TM gap above band 6 of a centred rectangular photonic crystal of round rods, with plane group cm

Light in the plane of an infinite crystal obeys −∇²E = (2πν)² εE, for the field perpendicular to the plane, where ν is 1 over the vacuum wavelength. The cell is spanned by perpendicular vectors of lengths 1 and 1.25, with the extra translation (1/2, 1/2). With centres in fractional coordinates, ε = 6 in a disc of radius 0.13 centred at (0, 0); ε = 6 in discs of radius 0.06 centred at (0.2, 0.7) and (0.3, 0.2); and ε = 1 elsewhere. Bound max ν₆(k) and min ν₇(k) over the Brillouin zone.

Bounds, including that on |k|, are rounded outwards (lower ones down, upper ones up). So are the percentages that bound gap/midgap, which come from the printed bounds on ν.

Wave vectors are listed in the reciprocal basis, so exp(2πi G·r) is periodic for integers G = (h, j) with h + j even, and |G|² = h² + 0.64j². The discs fill f = 2×π×0.13²/1.25 ≈ 0.08495 and 4×π×0.06²/1.25 ≈ 0.03619 of the cell. So ε has mean 1.606 and Fourier coefficients 5 × Σ f F S, where F = 2J₁(x)/x at x = 2π|G| × radius, and S is the mean of exp(−2πi G·r) over the centres. These are the first few, with each entry calculated from unrounded values:

G | G² | x | F | S | coefficient
(1, 1) | 1.64 | 1.05, 0.48 | 0.869, 0.971 | 1, −0.095 + 0.294i | 0.352 + 0.052i
(0, 2) | 2.56 | 1.31, 0.60 | 0.801, 0.955 | 1, −0.809 − 0.588i | 0.200 − 0.102i
(2, 0) | 4 | 1.63, 0.75 | 0.702, 0.931 | 1, −0.809 | 0.162
(2, 2) | 6.56 | 2.09, 0.97 | 0.544, 0.888 | 1, 0.655 + 0.476i | 0.336 + 0.076i
(1, 3) | 6.76 | 2.12, 0.98 | 0.533, 0.885 | 1, 0.25 − 0.182i | 0.266 − 0.029i
(3, 1) | 9.64 | 2.54, 1.17 | 0.385, 0.838 | 1, 0.25 − 0.769i | 0.201 − 0.117i
(0, 4) | 10.24 | 2.61, 1.21 | 0.357, 0.829 | 1, 0.309 + 0.951i | 0.198 + 0.143i

Write [g] for a function's matrix in the kept plane waves. Ritz's method, with [ε], gives upper bounds. By Cauchy–Schwarz, multiplication by a positive g is at least the operator that is [1/g]⁻¹ on those waves and 0 on the rest. Apply that to g = c − ε, with a constant c > 6. The omitted waves then decouple and see ε = c. So replacing [ε] by c − [1/g]⁻¹ gives lower bounds, so long as each omitted wave has |k + G|² ≥ cν².

Symmetry and time reversal leave 1/4 of the zone, a quadrilateral with corners Γ = (0, 0), (0, 1), (41/50, 0) and (9/50, 1). There |k| ≤ 0.820, so c = (least omitted |G| − 0.820)²/1.61², rounded down, serves up to ν = 1.61. Where a coarse search puts the edges:

waves | next G² | c | ν₆ at about (0.205, 0) | ν₇ at (1/2, 1/2) | time
17 | 9.64 | 2.01 | ≤ 1.316, no lower bound | ≤ 1.470, no lower bound | 6 ms
41 | 23.04 | 6.11 | [1.119, 1.269] | [1.166, 1.433] | 16 ms
131 | 66.56 | 20.7 | [1.2432, 1.2511] | [1.4157, 1.4213] | 0.1 s
349 | 179.84 | 61.1 | [1.2486, 1.2502] | [1.41936, 1.42021] | 1.3 s

With 349 waves, the symmetry points and corners have:

k | vacuum ν² | ν₆ | ν₇
Γ | 0, 41/25 (×4), 64/25 (×2) | [1.238, 1.241] | [1.427, 1.429]
(1/2, 1/2) | 0.41 (×2), 1.69 (×2), 2.41 (×2), 3.69 (×2) | [1.216, 1.218] | [1.419, 1.421]
(0, 1) | 16/25 (×2), 1 (×2), 89/25 (×4) | [1.227, 1.231] | [1.456, 1.457]
(41/50, 0) | 0.67 (×3), 1.39, 3.23 (×2), 3.95 (×4) | [1.223, 1.226] | [1.464, 1.466]

The quadratic form is convex in k. So on a triangle, the top Ritz value in the centre's six lowest states is greatest at a corner, and bounds ν₆ from above. Five triangles give ν₆ ≤ 1.3289:

corners | its ν there
Γ, (0, 1), (9/100, 1/2) | 1.3289, 1.2989, 1.1699
Γ, (41/100, 0), (1/2, 1/2) | 1.3064, 1.2780, 1.2750
Γ, (1/2, 1/2), (9/50, 1) | 1.3281, 1.2755, 1.2950
(9/100, 1/2), (0, 1), (9/50, 1) | 1.2054, 1.2486, 1.2461
(41/100, 0), (41/50, 0), (1/2, 1/2) | 1.2556, 1.2548, 1.2587

For ν₇, take the lower-bound form, replace it by its tangent in k at the centre, and add a large penalty, of rank six, on its own six lowest states there. The least eigenvalue is then at most ν₇², and concave in k, so it's least at a corner. Five triangles give ν₇ ≥ 1.2905:

corners | its ν there
Γ, (0, 1), (9/100, 1/2) | 1.3152, 1.3676, 1.5127
Γ, (41/100, 0), (1/2, 1/2) | 1.3527, 1.4055, 1.3573
Γ, (1/2, 1/2), (9/50, 1) | 1.2905, 1.3481, 1.3760
(9/100, 1/2), (0, 1), (9/50, 1) | 1.4750, 1.4357, 1.4435
(41/100, 0), (41/50, 0), (1/2, 1/2) | 1.4107, 1.4322, 1.3490

Now bisect the worst cell repeatedly, each half keeping its parent's bound if that is better.

triangles | max ν₆ ≤ | min ν₇ ≥ | gap/midgap ≥ | time
2 + 2 | 1.4528 | 1.1965 | not proved | 1.0 s
5 + 5 | 1.3289 | 1.2905 | not proved | 3.3 s
20 + 20 | 1.2626 | 1.3927 | 9.7% | 13 s
80 + 80 | 1.2520 | 1.4185 | 12.4% | 47 s
80 + 240 | 1.2520 | 1.4191 | 12.5% | 130 s

So 1.2520 < ν < 1.4191 has no TM mode. Conversely ν₆ ≥ 1.2503 at about (0.256, 0) and ν₇ ≤ 1.42021 at (1/2, 1/2), which encloses both edges and limits the ratio to 12.8%. Before rounding, the cutoff's uncertainty in those two levels makes up 91% of the enclosures' combined width. Those two Ritz states hold 46% and 20% of their electric energy where ε = 6.

With 143 waves and other sizes:

radius | max ν₆ | min ν₇
0.115, 0.045 | [1.322, 1.348] | [1.445, 1.455]
0.125, 0.055 | [1.263, 1.278] | [1.424, 1.433]
0.135, 0.065 | [1.221, 1.232] | [1.397, 1.408]
0.145, 0.075 | [1.189, 1.198] | [1.360, 1.374]

Raising ε anywhere lowers every frequency, so 1.348 < ν < 1.36 stays free of TM modes even if each radius errs independently by up to 0.015.